Model of an ion on its second red and first blue sidebands: lowest level of a sector

A doublet (σz = ±1, σ₊ = σ₋† = |↑⟩⟨↓|) couples to an untruncated oscillator a. In units of a's quantum,
H = a†a + σz + 0.2(a²σ₊ + a†²σ₋) + 1.5(a†σ₊ + aσ₋).
Enclose the lowest energy E among the states that H connects to |0,↓⟩ (no quanta).

Bounds are rounded outwards (lower ones down, upper ones up). Gaps, misses and percentage errors come from the printed numbers.

a²σ₊ annihilates |0,↓⟩, and a†σ₊ and a†²σ₋ alternately generate |0,↓⟩, |1,↑⟩, |3,↓⟩, |4,↑⟩, |6,↓⟩, …. In this chain d(n) = ⟨n|H|n⟩ and β(n) = ⟨n−1|H|n⟩², counting sites from 0.
|3j,↓⟩: d(2j) = 3j − 1, β(2j) = 0.04(3j)(3j−1).
|3j+1,↑⟩: d(2j+1) = (3j+1) + 1 = 3j + 2, β(2j+1) = 2.25(3j+1).
Thus d = −1, 2, 2, 5, 5, 8, 8, 11, … and β = 0, 2.25, 0.24, 9, 1.2, 15.75, 2.88, 22.5, ….

For any weight q > 0, a link can lower the energy by at most qψ(n)² + (β/q)ψ(n−1)², by a completed square. So H ≥ diag R, with R(n) = d(n) − q(n) − β(n+1)/q(n+1) and q(0) = 0. The weights q(2j) = 3j and q(2j+1) = 0.9(3j+1) give
R(2j) = 3j − 1 − 3j − 2.5 = −3.5,
R(2j+1) = 3j + 2 − 0.9(3j+1) − 0.04(3j+2) = 0.18j + 1.02.
So R = −3.5, 1.02, −3.5, 1.2, −3.5, … and E ≥ R(0) = −3.5.

Now keep sites 0 to 4 exact. For the tail, q(2j) = 0.64(3j) and q(2j+1) = 0.9(3j+1) give
R(2j) = 3j − 1 − 0.64(3j) − 2.5 = 1.08j − 3.5,
R(2j+1) = 3j + 2 − 0.9(3j+1) − 0.0625(3j+2) = 0.1125j + 0.975.
Beyond site 4, R(n) ≥ R(6) = −0.26 ≥ x = −1.639, so there the pivots of H − x, eliminated inwards by p(n) = d(n) − x − β(n+1)/p(n+1), are at least q(n). From q(5) = 6.3, rounding down:
p(4): 6.639 − 15.75/6.3 → 4.139
p(3): 6.639 − 1.2/4.139 → 6.349
p(2): 3.639 − 9/6.349 → 2.221
p(1): 3.639 − 0.24/2.221 → 3.53
p(0): 0.639 − 2.25/3.53 → 0.001
All are positive, so E ≥ −1.639. The state ψ = (50, −21, 5, −2) has Σψ² = 2970 and Σdψ² = −2500 + 882 + 50 + 20 = −1548, and the links subtract 2(1050√2.25 + 105√0.24 + 10√9) ≥ 3312.8, so ⟨H⟩ ≤ (−1548 − 3312.8)/2970 ≤ −1.636.

The coupling lowers the level by S = d(0) − E ≈ 0.637. Each row is a separate certificate, whose pivots keep more digits than the worked ones.
last site kept | lower (pivots) | upper (chain cut there) | gap/S | time
1 | −2.42 (tail) | −1.62 | 1.3 | 4 ms
2 | −1.654 | −1.631 | 0.036 | 4 ms
3 | −1.63755 | −1.63706 | 7.7e-4 | 5 ms
4 | −1.63751 | −1.63733 | 2.8e-4 | 4 ms
6 | −1.6374298 | −1.6374282 | 2.5e-6 | 5 ms
7 | −1.637429265 | −1.637429194 | 1.1e-7 | 4 ms
(tail): set by the least R further out.

The bound −3.5 misses by 292% of S, of which 37% is ⟨R⟩ − R(0) and 63% the dropped squares. Uncertified, ⟨a†a⟩ ≈ 0.181 and ⟨σz⟩ ≈ −0.694.

Second-order perturbation theory about site 0 gives −1 − 2.25/3 ≈ −1.7500, which is too low by 18% of S. Fourth order adds (2.25/3²)(2.25/3 − 0.24/3) ≈ 0.1675, and the sum, −1.5825, is too high by 8.6% of S.

With the couplings scaled by λ, new round weights, and the miss and S taken from each row's upper bound:
λ | bound from the least R | E | its miss/S
0.25 | −1.1875 | [−1.0463, −1.0462] | 306%
0.5 | −1.625 | [−1.179, −1.178] | 251%
1.5 | −6.63 | [−2.32, −2.31] | 330%
2 | −12.25 | [−3.89, −3.88] | 291%
3 | −33.4 | [−12.8, −12.7] | 177%